Lower bounds from smaller clusters, for an exciton on a neutral donor with hole mass 10 and electron masses 1.5 and 1 in a plane

Four point charges move in a continuous plane, with H = Σ pᵢ²/2mᵢ + Σᵢ<ⱼ qᵢqⱼ/rᵢⱼ and ħ = 1. Particles 1 to 4 have charges +1, +1, −1, −1 and masses ∞, 10, 1.5, 1. E is the bottom of the spectrum. Labels such as 13 name groups of particles. Bound E by splitting H.

Bounds are rounded outwards (lower ones down, upper ones up), with each ν in the sums over pairs rounded down. Gaps, and percentages of them, come from the printed numbers.

If H is split into pieces, E is at least the sum of their ground energies. An attraction −g/r with kinetic energy νk²/2, where the momentum k is conjugate to the separation, has the ground energy −2g²/ν. An isolated pair has ν = 1/mᵢ + 1/mⱼ:
attracting pairs | g | ν | energy alone
13 | 1 | 2/3 | −3
14 | 1 | 1 | −2
23 | 1 | 23/30 | −60/23
24 | 1 | 1.1 | −20/11

Drop the repulsions (12, 34) and divide each particle's kinetic energy equally among its attractions. Rounded down, the pairs get ν₁₃ = 1/3; ν₁₄ = 0.5; ν₂₃ = 0.3833; ν₂₄ = 0.55, so E ≥ −2[1/(1/3) + 1/0.5 + 1/0.3833 + 1/0.55] ≥ −18.855. Better, particle 2 gives all to 23; 3 gives 0.57 to 13 and 0.43 to 23; 4 gives 0.5 to 14 and 0.5 to 24. Then ν₁₃ = 0.38; ν₁₄ = ν₂₄ = 0.5; ν₂₃ = 0.3866, and E ≥ −2[1/0.38 + 2 × 1/0.5 + 1/0.3866] ≥ −18.437.

Any combination Σcₙpₙ with cⱼ − cᵢ = 1 (and c₁ = 0) is conjugate to the separation of i and j. A semidefinite program picks
k₁₃ = 0.21p₂ + p₃ + 0.087p₄, ν₁₃ = 0.442
k₁₄ = 0.12p₂ + 0.049p₃ + p₄, ν₁₄ = 0.589
k₂₃ = −0.321p₂ + 0.679p₃ − 0.109p₄, ν₂₃ = 0.477
k₂₄ = −0.192p₂ − 0.064p₃ + 0.808p₄, ν₂₄ = 0.614
To three decimals, Σνk² is 0.1p₂² + 0.666p₃² + 0.999p₄² + 0.001p₃·p₄, and twice the kinetic energy is 0.1p₂² + 0.667p₃² + p₄². Unrounded, the latter minus the former is positive semidefinite. So E ≥ −2[1/0.442 + 1/0.589 + 1/0.477 + 1/0.614] ≥ −15.371.

A triple can also keep part of a repulsion. Each takes a positive part of the kinetic form, which fixes its three ν (rounded here, with their shares of the isolated values; the rest of each is spent in triples that lack that pair). Its energy is at least inf (hφ)/φ for its Hamiltonian h and any φ > 0 (Barta). Here log φ is a polynomial of 255 terms in compactified distances, and Bernstein expansions verify the infimum. With optimized shares:
134: potential −0.38/r₁₃ − 0.48/r₁₄ + 0.52/r₃₄, with ν₁₃ = 0.1861 (28%), ν₁₄ = 0.2917 (29%), ν₃₄ = 0.3141 (19%). Its pair 14 alone would have −1.580, and the triple is above −1.6033.
234: potential −0.34/r₂₃ − 0.44/r₂₄ + 0.48/r₃₄, with ν₂₃ = 0.1818 (24%), ν₂₄ = 0.2932 (27%), ν₃₄ = 0.1426 (8.6%). Its pair 24 alone would have −1.321, and the triple is above −1.3425.
123: potential −0.62/r₁₃ − 0.66/r₂₃ + 0.64/r₁₂, with ν₁₃ = 0.4283 (64%), ν₂₃ = 0.4907 (64%), ν₁₂ = 0.0155 (16%). Its pair 13 alone would have −1.795, and the triple is above −2.3696.
124: potential −0.52/r₁₄ − 0.56/r₂₄ + 0.36/r₁₂, with ν₁₄ = 0.5734 (57%), ν₂₄ = 0.6194 (56%), ν₁₂ = 0.0061 (6.1%). Its pair 24 alone would have −1.013, and the triple is above −1.6893.
So E ≥ −1.6033 − 1.3425 − 2.3696 − 1.6893 ≥ −7.005.

From above, 200 correlated Gaussians give E ≤ −5.602, in ball arithmetic. Relative to that energy:
pieces | E ≥ | gap | seconds
pairs, equal shares | −18.855 | 237% | –
pairs, tuned shares | −18.437 | 229% | –
pairs, mixed momenta | −15.371 | 174% | 0.04
triples | −7.005 | 25% | 240
Thus −7.005 ≤ E ≤ −5.602, from the row for triples. Triples close 86% of the gap that pairs leave.

The rest is uncertified. The triples' own trial energies add up to −6.909, so up to about 6.8% of their gap comes from bounding them, and the rest from the splitting. With the repulsions dropped, the best triples would give about −14.4. In the Gaussian state the repulsion is 2.51 (12) and 2.29 (34), or 49% of the pairs' gap of 9.769. Each triple's mean in that state exceeds its bound. The last column is the loss, relative to |E|, of the best splitting without that triple and its copies.
triple | mean | excess, over all copies | loss without it
134 | −1.0984 | 0.5049 | 13%
234 | −0.8000 | 0.5425 | 12%
123 | −2.2140 | 0.1556 | 40%
124 | −1.4905 | 0.1988 | 13%

The relaxations' optimal ⟨1/r⟩, beside the Gaussian state's:
pairs | coupling | pairs' optimum | triples' optimum | Gaussians
12 | +1 | dropped | 2.3 | 2.51
13 | −1 | 9.05 | 5.1 | 5.03
14 | −1 | 6.79 | 3.9 | 3.42
23 | −1 | 8.39 | 4.6 | 4.22
24 | −1 | 6.51 | 3.8 | 3.33
34 | +1 | dropped | 1.3 | 2.29